The best shape of cluster for the t–J model on the ruby lattice at n = 5/12

Spin-½ electrons move on an infinite two-dimensional lattice with sites A, B, C, D, E and F in each cell, and the operators c are projected so that no site is doubly occupied. Each cell's bonds, with the far end's cell offset in brackets, are of two types:
  α: A–B, A–F, B–C, C–D, D–E, E–F
  β: A–C(1,0), F–D(1,0), A–E(0,1), B–D(0,1), E–C(1,−1), F–B(1,−1)
Each site has four bonds.

  H = Σ_bonds [−t T_ij + J(S_i·S_j − (1/4) n_i n_j)],

with T_ij = Σ_σ (c†_iσ c_jσ + h.c.), n_i = n_i↑ + n_i↓ and S_i the spin at i. Here t = 1 and J = 1.5. There are n = 5/12 electrons per site, or 5/2 per cell, and e is the ground-state energy per site.

Which of these clusters of eight sites gives the highest lower bound on e? Sites are named by position, so B10 is site B of cell (1,0).
  (a) A00 B00 C00 D00 A01 B01 E01 F01
  (b) A01 B01 C01 F01 C02 D02 B10 C10
  (c) A01 B01 C01 E01 F01 C02 D02 C10
  (d) A00 B00 A01 B01 E01 F01 D02 C11
  (e) A00 B00 C00 D00 F00 D01 E01 F01
  (f) A01 B01 C01 E01 F01 E02 B10 C11
  (g) A01 B01 F01 E02 B10 B11 C11 D11
  (h) A01 B01 E01 F01 E02 B10 C11 D11
  (i) A01 B01 F01 D02 E02 B10 C11 D11

Bounds are rounded outwards (lower ones down, upper ones up). Gaps come from the printed numbers.

Averaging a ground state over the lattice's symmetries keeps its energy and gives equivalent terms equal means. All sites are equivalent. So if a cluster operator h has the same total coefficient, for each type of term, as one cell of H − μ Σ n_i, then 6e − 2.5μ = ⟨h⟩, which is at least the lowest level λ of h over all sectors of particle number and Sᶻ. Each bound has its own best μ, and a cluster's means refer to a mixture of the lowest states of h with the right density. A cell has six α bonds and six β bonds, so with the sites numbered as listed, equal weights are:
cluster | bonds | shape | weight of a bond (α, β) | of a site
(a) | α 12 23 34 56 58 78, β 17 | path | 1, 6 | 3/4
(b) | α 12 14 23 56 78, β 26 47 | tree | 6/5, 3 | 3/4
(c) | α 12 15 23 45 67, β 27 48 | tree | 6/5, 3 | 3/4
(d) | α 12 34 36 56, β 15 38 47 | tree | 3/2, 2 | 3/4
(e) | α 12 15 23 34 67 78, β 17 26 | 4-ring, four dangling sites | 1, 3 | 3/4
(f) | α 12 15 23 45, β 16 18 57 68 | triangle, five dangling sites | 3/2, 3/2 | 3/4
(g) | α 12 13 67 78, β 14 17 35 38 47 58 | two triangles, 4-ring, two dangling sites | 3/2, 1 | 3/4
(h) | α 12 14 34 78, β 15 17 46 48 57 68 | two triangles, 4-ring, two dangling sites | 3/2, 1 | 3/4
(i) | α 12 13 45 78, β 15 17 24 36 38 57 68 | two triangles, two 4-rings | 3/2, 6/7 | 3/4

Upper bounds come from trial states. Uncorrelated sites, filled at random, have energy −25/192. A Fermi sea with one fixed spin direction on each site (a net spin of 0.21 per site) gives e ≤ −0.8160. Separate strips holding 11/12 of the bonds, in matrix-product states of bond dimension 120, give e ≤ −1.1282. A gap is the distance from a lower bound to −1.1282, relative to the energy −25/192 + 1.1282 ≈ 0.9980 gained over the uncorrelated sites.

Each bound is at its best μ. N lists the particle numbers in one optimal mixture, with uncertified probabilities.
cluster | equal weights | optimized weights | gap | N | seconds
(a) | −1.9070 | −1.5060 | 38% | 3 (0.67), 4 (0.33) | 0.5
(b) | −1.7011 | −1.4700 | 34% | 3 (0.67), 4 (0.33) | 0.8
(c) | −1.6755 | −1.4829 | 36% | 3 (0.67), 4 (0.33) | 0.7
(d) | −1.5546 | −1.4697 | 34% | 3 (0.67), 4 (0.33) | 0.7
(e) | −1.6682 | −1.4199 | 29% | 3 (0.70), 4 (0.27), 5 (0.03) | 1
(f) | −1.5155 | −1.3889 | 26% | 3 (0.67), 4 (0.33) | 1
(g) | −1.4069 | −1.2977 | 17% | 2 (0.11), 3 (0.44), 4 (0.45) | 0.6
(h) | −1.4176 | −1.3119 | 18% | 2 (0.30), 3 (0.06), 4 (0.64) | 0.8
(i) | −1.3747 | −1.3222 | 19% | 2 (0.01), 3 (0.66), 4 (0.31), 5 (0.02) | 1

Cluster (g) is best after optimization, while with equal weights (i) is best. More bonds do not settle it: (i) has 11, against 10 in (g). Reweighting helps (a) most, by 0.4010.

The weights of (a), at μ = −2.87, round to
  h = −3.72(T_12 + T_78)/2 − 1.7(T_23 + T_58)/2 − 0.58(T_34 + T_56)/2 − 6 T_17 + 3.7(S_1·S_2 + S_7·S_8)/2 + 3.74(S_2·S_3 + S_5·S_8)/2 + 1.56(S_3·S_4 + S_5·S_6)/2 + 9 S_1·S_7 − 1.82(n_1 n_2 + n_7 n_8)/2 − 0.36(n_2 n_3 + n_5 n_8)/2 − 0.07(n_3 n_4 + n_5 n_6)/2 − 2.25 n_1 n_7 + 11.73(n_1 + n_7)/2 + 3.35(n_2 + n_8)/2 + 1.68(n_3 + n_5)/2 + 0.46(n_4 + n_6)/2.
With 0, 1, 2, … electrons the lowest levels are about 0.00, −1.40, −1.865, −1.862, −1.858, −1.67, −1.29, −0.18, 2.87. The proved minimum gives e ≥ [−1.8654 − 2.87 × 2.5]/6 ≥ −1.5068. A separate certificate, not shown, has less rounded coefficients, and its own minimum over all particle numbers gives −1.5060.

The weights of (h), at μ = −1.75, round to
  h = −1.86(T_12 + T_34)/2 − 2.84 T_14 − 1.3 T_78 − 2.84(T_15 + T_46)/2 − 1.82(T_17 + T_48)/2 − 1.34(T_57 + T_68)/2 + 3.65(S_1·S_2 + S_3·S_4)/2 + 4.4 S_1·S_4 + 0.95 S_7·S_8 + 6.18(S_1·S_5 + S_4·S_6)/2 + 0.99(S_1·S_7 + S_4·S_8)/2 + 1.83(S_5·S_7 + S_6·S_8)/2 − 0.86(n_1 n_2 + n_3 n_4)/2 − 1.12 n_1 n_4 − 0.27 n_7 n_8 − 0.21(n_1 n_5 + n_4 n_6)/2 − 1.13(n_1 n_7 + n_4 n_8)/2 − 0.91(n_5 n_7 + n_6 n_8)/2 + 6.35(n_1 + n_4)/2 + 0.83(n_2 + n_3)/2 + 1.81(n_5 + n_6)/2 + 1.51(n_7 + n_8)/2.
The levels are about 0.00, −1.96, −3.493, −3.496, −3.498, −3.469, −3.00, −2.21, −0.92. The proved minimum gives e ≥ [−3.4981 − 1.75 × 2.5]/6 ≥ −1.3122. A separate certificate with less rounded coefficients gives −1.3119.

For (g), at μ = −1.72, h is the sum over rows of the coefficient times the average of the operators.
operators | equal share | mean at equal shares (uncertified) | optimized coefficient, rounded
T_ij on α bonds, total −6:
  T_12, T_67 | 1/2 | 0.56 | −2.37
  T_13, T_78 | 1/2 | 0.35 | −3.63
T_ij on β bonds, total −6:
  T_14, T_47 | 1/3 | 0.52 | −1.63
  T_17 | 1/6 | 0.43 | −1.86
  T_35, T_58 | 1/3 | 0.56 | −1.91
  T_38 | 1/6 | 0.45 | −0.6
S_i·S_j on α bonds, total 9:
  S_1·S_2, S_6·S_7 | 1/2 | −0.02 | 3.91
  S_1·S_3, S_7·S_8 | 1/2 | −0.14 | 5.09
n_i n_j on α bonds, total −2.25:
  n_1 n_2, n_6 n_7 | 1/2 | 0.04 | −0.9
  n_1 n_3, n_7 n_8 | 1/2 | 0.34 | −1.35
S_i·S_j on β bonds, total 9:
  S_1·S_4, S_4·S_7 | 1/3 | −0.06 | 3.1
  S_1·S_7 | 1/6 | −0.17 | 3.12
  S_3·S_5, S_5·S_8 | 1/3 | −0.11 | 2.82
  S_3·S_8 | 1/6 | −0.19 | −0.04
n_i n_j on β bonds, total −2.25:
  n_1 n_4, n_4 n_7 | 1/3 | 0.09 | −0.16
  n_1 n_7 | 1/6 | 0.32 | −0.36
  n_3 n_5, n_5 n_8 | 1/3 | 0.17 | −1.28
  n_3 n_8 | 1/6 | 0.34 | −0.45
n_i, total 10.32:
  n_1, n_7 | 1/4 | 0.58 | 5.25
  n_2, n_6 | 1/4 | 0.19 | 0.79
  n_3, n_8 | 1/4 | 0.60 | 2.9
  n_4 | 1/8 | 0.25 | 0.18
  n_5 | 1/8 | 0.36 | 1.2
The levels are about 0.00, −1.95, −3.487, −3.487, −3.486, −3.40, −2.99, −2.04, −0.28. The proved minimum gives e ≥ [−3.4875 − 1.72 × 2.5]/6 ≥ −1.2980. A separate certificate with less rounded coefficients gives −1.2977. Equal weights let ⟨n_3⟩ exceed ⟨n_2⟩ by 0.41, and the optimum brings both to about 0.42.

The gap 0.1695 of (g) splits among the terms of H by the difference of their uncertified means:
term | coefficient per site | mean in the bound | in the best trial state | part of the gap
T_ij on α bonds | −1 | 0.48185 | 0.31357 | 0.1683
T_ij on β bonds | −1 | 0.53650 | 0.55269 | −0.0162
S_i·S_j on α bonds | 1.5 | −0.04983 | −0.02607 | 0.0356
n_i n_j on α bonds | −0.375 | 0.13301 | 0.15343 | −0.0077
S_i·S_j on β bonds | 1.5 | −0.07130 | −0.07865 | −0.0110
n_i n_j on β bonds | −0.375 | 0.12725 | 0.12627 | 0.0004
These approximate parts add up to 0.1694.

Two shapes can share H, each adding its own λ. Pairing (g) with (a), (b), (c), (d), (e), (f), (h) or (i) gains nothing at this precision.

Result: −1.2977 ≤ e ≤ −1.1282, a gap of 17%. The lower bound comes from the separate certificate for cluster (g). The best mean-field energy found, −0.8160, is too high by 0.3122 to 0.4817.

With J set to zero, the optimized bounds become (a) −1.3082, (b) −1.2584, (c) −1.2647, (d) −1.2524, (e) −1.1897, (f) −1.1302, (g) −1.0632, (h) −1.0709 and (i) −1.0908, so the lead is unchanged.